The scattering length of the finite-range potential √r (1 − r) in the s wave, bounded by its Born series

In the continuum in three dimensions, H = −∇² + g v(r) (ħ = 1, mass ½), with v(r) = √r (1 − r) for r < 1 and v = 0 beyond. At zero energy and ℓ = 0 the radial function R approaches 1 − a/r. How tightly do N Born terms confine a at g = 15 and g = −8.7, and what changes with ℓ = 1?

Bounds are rounded outwards (lower ones down, upper ones up), as is the limit on the eigenvalues x, but coefficients in formulas go to the nearest. Percentages, except shares of μ, come from the printed numbers.

Expand R = Σ(−g)ⁿfₙ from the free solution f₀ = 1. Later orders are bounded and solve −fₙ₊₁″ − 2fₙ₊₁′/r = v fₙ with fₙ₊₁′(1) = −fₙ₊₁(1). Then a = m₀g − m₁g² + m₂g³ − …, with mₙ = fₙ₊₁(1).

v f₀ = √r − r^(3/2)
f₁ = 4/35 − 4r^(5/2)/35 + 4r^(7/2)/63
m₀ = 4/63 ≈ 0.06349206
v f₁ = 4√r/35 − 4r^(3/2)/35 − 4r³/35 + 8r⁴/45 − 4r⁵/63
f₂ = 356/33075 − 16r^(5/2)/1225 + 16r^(7/2)/2205 + 2r⁵/525 − 4r⁶/945 + r⁷/882
m₁ = 5/882 ≈ 0.005668934
v f₂ = 356√r/33075 − 356r^(3/2)/33075 − 16r³/1225 + 32r⁴/1575 − 16r⁵/2205 + 2r^(11/2)/525 − 38r^(13/2)/4725 + 71r^(15/2)/13230 − r^(17/2)/882
f₃ = 122918/124637625 − 1424r^(5/2)/1157625 + 1424r^(7/2)/2083725 + 8r⁵/18375 − 16r⁶/33075 + 2r⁷/15435 − 8r^(15/2)/133875 + 8r^(17/2)/80325 − 142r^(19/2)/2639385 + 2r^(21/2)/213003
m₂ = 16820/32589459 ≈ 0.0005161178
m₃ ≈ 0.00004708121, m₄ ≈ 4.295784×10⁻⁶, m₅ ≈ 3.919660×10⁻⁷

These are moments of a positive measure μ on the eigenvalues x of the Birman–Schwinger kernel K = √v (−∇²)⁻¹ √v, and a = ∫ g dμ/(1 + gx). Here Tr K = 4/35 ≈ 0.11429 and Tr K² = 8/945 ≈ 0.0084656, which exceeds each x², so 0 < x < 1/10.8. For g > −10.8, Jensen's inequality for dμ shows that (4g/63)/(1 + 5g/56) is below a for repulsion and above it for attraction. For x dμ it gives a ≤ 4g/63 − (5g²/882)/(1 + 6728g/73899). For (1 − 10.8x)dμ, whose mean is (m₁ − 10.8m₂)/(m₀ − 10.8m₁) = 229/5474, it gives a ≥ (1955g/472626)/(1 + 229g/5474) + (3117g/52514)/(1 + 5g/54). With m₀m₂ − m₁² = 5195/8212543668, m₀m₃ − m₁m₂ ≈ 6.3445×10⁻⁸ and m₁m₃ − m₂² ≈ 5.2271×10⁻¹⁰, the two-point Gauss rule sharpens the first formula to (4g/63 + 0.000699198g²)/(1 + 0.100298g + 0.000826331g²). Decimals are shown rounded, while these formulas, the Born sums and the bounds use unrounded ones. The tables use such rules for N moments, fixing nodes at the ends of the range as needed (Radau, Lobatto), and gaps are relative to a as found by direct integration.

At g = 15 the series diverges, its radius being below m₀/m₁ ≈ 11.20:
N | Born sum | lower | upper | gap
1 | 0.9524 | 0.398 | 0.953 | 135%
2 | −0.3231 | 0.4071 | 0.4185 | 2.8%
3 | 1.419 | 0.4108 | 0.41321 | 0.58%
4 | −0.9647 | 0.412467 | 0.41283 | 0.088%
5 | 2.297 | 0.4124723 | 0.41247902 | 0.0016%
Direct integration (uncertified) gives 0.41247851, so the upper bound has 97% of the slack at N = 4.

At g = −8.7 the sector has no bound state, since 8.7 < 10.8:
N | Born sum | lower | upper | gap
1 | −0.5524 | −2.85 | −0.55 | 87%
2 | −0.9815 | −2.76 | −2.47 | 11%
3 | −1.321 | −2.713 | −2.616 | 3.7%
4 | −1.591 | −2.660 | −2.62939 | 1.2%
5 | −1.805 | −2.63019 | −2.6295561 | 0.024%
6 | −1.975 | −2.629579 | −2.629560514 | 0.00070%
Direct integration (uncertified) gives −2.629560545, so the four-term sum misses by 39% and the Gauss rule by 0.0065%.

With ℓ = 1, R approaches r − a/r², R/r = Σ(−g)ⁿfₙ, f₀ = 1 and −fₙ₊₁″ − 4fₙ₊₁′/r = v fₙ with fₙ₊₁′(1) = −3fₙ₊₁(1):
v f₀ = √r − r^(3/2)
f₁ = 4/105 − 4r^(5/2)/55 + 4r^(7/2)/91
m₀ = 4/429 ≈ 0.009324009
v f₁ = 4√r/105 − 4r^(3/2)/105 − 4r³/55 + 584r⁴/5005 − 4r⁵/91
f₂ = 1564/1576575 − 16r^(5/2)/5775 + 16r^(7/2)/9555 + r⁵/550 − 292r⁶/135135 + 2r⁷/3185
m₁ = 7/38610 ≈ 0.0001813002
m₂ = 14348/3703825125, m₃ ≈ 8.449541×10⁻⁸
Now Tr K = 4/105 ≈ 0.038095 and Tr K² = 8/15015 ≈ 0.00053280, so 0 < x < 1/43. For g > −43, 0.00260930g/(1 + 0.00963638g) + 0.00671471g/(1 + g/43) ≤ a ≤ 4g/429 − (7g²/38610)/(1 + 86088g/4029025). At g = 15 that is 0.108868 ≤ a ≤ 0.108969, around the integrated 0.10892253, a gap of 0.093% instead of 0.58%. The Gauss rule (4g/429 + 0.0000640276g²)/(1 + 0.0263114g + 0.0000961420g²) gives a ≥ 0.10892185. Numerically, the largest x is 1/45.52 instead of 1/10.96, and its share of μ 85% instead of 98%.